The ground-state spin of Fe₁₀ as an elongated square bipyramid

All 10 sites are Fe³⁺ (s = 5/2). H = Σ J Sᵢ·Sⱼ over 20 bonds (model values, cm⁻¹):
J = 50 on 1–2, 1–4, 2–3, 3–4
J = 40 on 1–9, 2–9, 3–9, 4–9
J = 30 on 1–5, 2–6, 3–7, 4–8, 5–6, 5–8, 5–10, 6–7, 6–10, 7–8, 7–10, 8–10
Without diagonalizing, which total spin from 0 to 25 has the least energy E(S)? M is the total Sᶻ.

Bounds, including those in the coupled state's steps, are rounded outwards (lower ones down, upper ones up). Differences and the percentage come from the printed bounds.

Lieb–Mattis fails on the loop 1–2–9–1, with its 3 antiferromagnetic bonds. A best collinear state turns 2, 4, 5, 7 down and frustrates 1–9, 3–9, 6–10, 8–10, for an energy −4500 + 2×875 = −2750 and |M| = 5. Others tie with it at |M| = 0.

S(A) sums the spins on the sites A, and a ⊗ b → c gives the sizes of two spins and of their sum. In a coupled state Sᵢ acts as gᵢS(A) (projection theorem), with g = 1 at first. Joining A to B adds the energy K times the product S(A)·S(B), where K = Σ J gᵢgⱼ over the bonds between them:
  Align S(1,3) to 5: g = 1/2.
  Align S(5,7) to 5: g = 1/2.
  S(5,7) with S₁₀, 5 ⊗ 5/2 → 11/2: product (35.75 − 30 − 8.75)/2 = −1.5, K = 2×30×(1/2) = 30, energy −45; g scales by (30 − 1.5)/35.75 = 114/143 and 29/143.
  S₄ with S(5,7,10), 5/2 ⊗ 11/2 → 8: product (72 − 8.75 − 35.75)/2 = 13.75, K = 0, energy 0; g scales by (8.75 + 13.75)/72 = 5/16 and 11/16.
  S(4,5,7,10) with S₈, 8 ⊗ 5/2 → 11/2: product (35.75 − 72 − 8.75)/2 = −22.5, K = 30×(5/16) + 2×30×(57/208) + 30×(29/208) = 30, energy −675; g scales by (72 − 22.5)/35.75 = 18/13 and −5/13.
  S₂ with S(4,5,7,8,10), 5/2 ⊗ 11/2 → 8: product (72 − 8.75 − 35.75)/2 = 13.75, K = 0, energy 0; g scales by (8.75 + 13.75)/72 = 5/16 and 11/16.
  S(2,4,5,7,8,10) with S₆, 8 ⊗ 5/2 → 11/2: product (35.75 − 72 − 8.75)/2 = −22.5, K = 30×(5/16) + 2×30×(5643/21632) + 30×(2871/21632) = 24135/832, energy < −652.68; g scales by (72 − 22.5)/35.75 = 18/13 and −5/13.
  S(2,4…8,10) with S₉, 11/2 ⊗ 5/2 → 6: product (42 − 35.75 − 8.75)/2 = −1.25, K = 40×(45/104) + 40×(4455/10816) > 33.783, energy < −42.22; g scales by (35.75 − 1.25)/42 = 23/28 and 5/28.
  S(1,3) with S(2,4…10), 5 ⊗ 6 → 1: product (2 − 30 − 42)/2 = −35, K = 2×50×(1035/2912)×(1/2) + 2×50×(102465/302848)×(1/2) + 2×30×(1168101/3937024)×(1/2) + 2×40×(5/28)×(1/2) > 50.7319, energy < −1775.61.
So min E ≤ −45 − 675 − 652.68 − 42.22 − 1775.61 < −3190.5, with S = 1. A matrix-product state certifies E(0) ≤ −3321.9. Any sector with a lower bound above that is out.

Split H − 180M into solvable pieces, whose minima add up to a lower bound. M′ is a piece's own M:
  (10/3) S₁·S(2,4,5) is least at 5/2 ⊗ 15/2 → 5: (10/3)×(−85/4) = −425/6; likewise S₂·S(1,3,6), S₃·S(2,4,7) and S₄·S(1,3,8)
  10 S(1,2,9)² − 45M′ is least at spin 3/2: 10×(15/4) − 45×(3/2) = −30; likewise S(1,4,9)², S(2,3,9)² and S(3,4,9)²
  (15/2) S(5,6,10)² − 45M′ is least at spin 5/2: (15/2)×(35/4) − 45×(5/2) = −375/8; likewise S(5,8,10)², S(6,7,10)² and S(7,8,10)²
  10 S(1,3)·S(2,4) − 10M′ is least at 5 ⊗ 5 → 0: 10×(−30) − 10×0 = −300
  (40/3) S(1,6)·S(2,5) − 40M′ is least at 5 ⊗ 5 → 2: (40/3)×(−27) − 40×2 = −440; likewise S(1,8)·S(4,5), S(2,7)·S(3,6) and S(3,8)·S(4,7)
  (5/3) S(5,7)·S(6,8) − 10M′ is least at 5 ⊗ 5 → 5: (5/3)×(−15) − 10×5 = −75
Bonds in several pieces get their full J: 20 + 40/3 + 10 + 2×10/3 = 50 on 1–2; 2×40/3 + 10/3 = 30 on 1–5; 2×20 = 40 on 1–9; 15 + 40/3 + 5/3 = 30 on 5–6; 2×15 = 30 on 5–10 (and bonds equivalent by symmetry). The pieces' fields total 2×45 + 2×40 + 10 = 180 on 1…8; 4×45 = 180 on 9, 10. Subtract the squares' s(s+1) terms, 3675/2. The sum is −4×425/6 − 4×30 − 4×375/8 − 300 − 4×440 − 75 − 3675/2 = −13690/3, so at M = S, E(S) ≥ −13690/3 + 180S. That reaches −3321.9 at S ≈ 6.90, and excludes S ≥ 7.

A moment bound minimizes ⟨H⟩ requiring only ⟨O†O⟩ ≥ 0 for spin polynomials O of a given degree (at degree 3, scalars and vectors on connected sites), and that S² acts as S(S+1) in the moments used. Optimality adds two facts about a sector's lowest state: ⟨[H, Sᵢ·Sⱼ×Sₖ]⟩ = 0, and ⟨[O, [H, O]]⟩ ≥ 0 for O = Σ c Sᵢ·Sⱼ. Certified bounds on E(S) (costs are for S = 0), with a dash where one wasn't run:
S | multiplets | degree 1 (12 moments, <0.1 s) ≥ | degree 2 (197, 0.1 s) ≥ | + optimality (197, 0.2 s) ≥ | + degree 3 (1374, 2 s) ≥ | trial ≤
0 | 70,146 | −4118.0 | −3348.5 | −3342.5 | −3324.9 | −3321.9
1 | 204,050 | −4108.3 | −3338.4 | −3333.8 | −3316.8 | −3311.5
2 | 319,725 | −4078.4 | −3309.1 | – | – | –
3 | 407,925 | −4033.4 | −3264.0 | – | – | –
4 | 463,155 | −3973.5 | −3202.4 | – | – | –
5 | 484,155 | −3896.8 | −3119.4 | – | – | –
6 | 473,670 | −3795.0 | −3005.6 | – | – | –
The spins not listed are already excluded.

Degree 1 removes none; degree 2 removes S = 2 to 6; optimality removes none; degree 3 removes S = 1. E(0) is enclosed to 3 cm⁻¹ (0.090% of 3321.9). So the ground state has S = 0. The lowest level of another spin lies between −3316.8 + 3321.9 = 5.1 and −3311.5 + 3324.9 = 13.4 cm⁻¹ higher.

Uncertified, symmetrized ⟨Sᵢ·Sⱼ⟩ at S = 0 in the last relaxation (trial state in brackets), for one bond of each symmetry class: −6.24 (−6.25) on 1–2, −6.67 (−6.66) on 1–5, −1.88 (−1.87) on 1–9, −6.22 (−6.22) on 5–6, −1.91 (−1.89) on 5–10.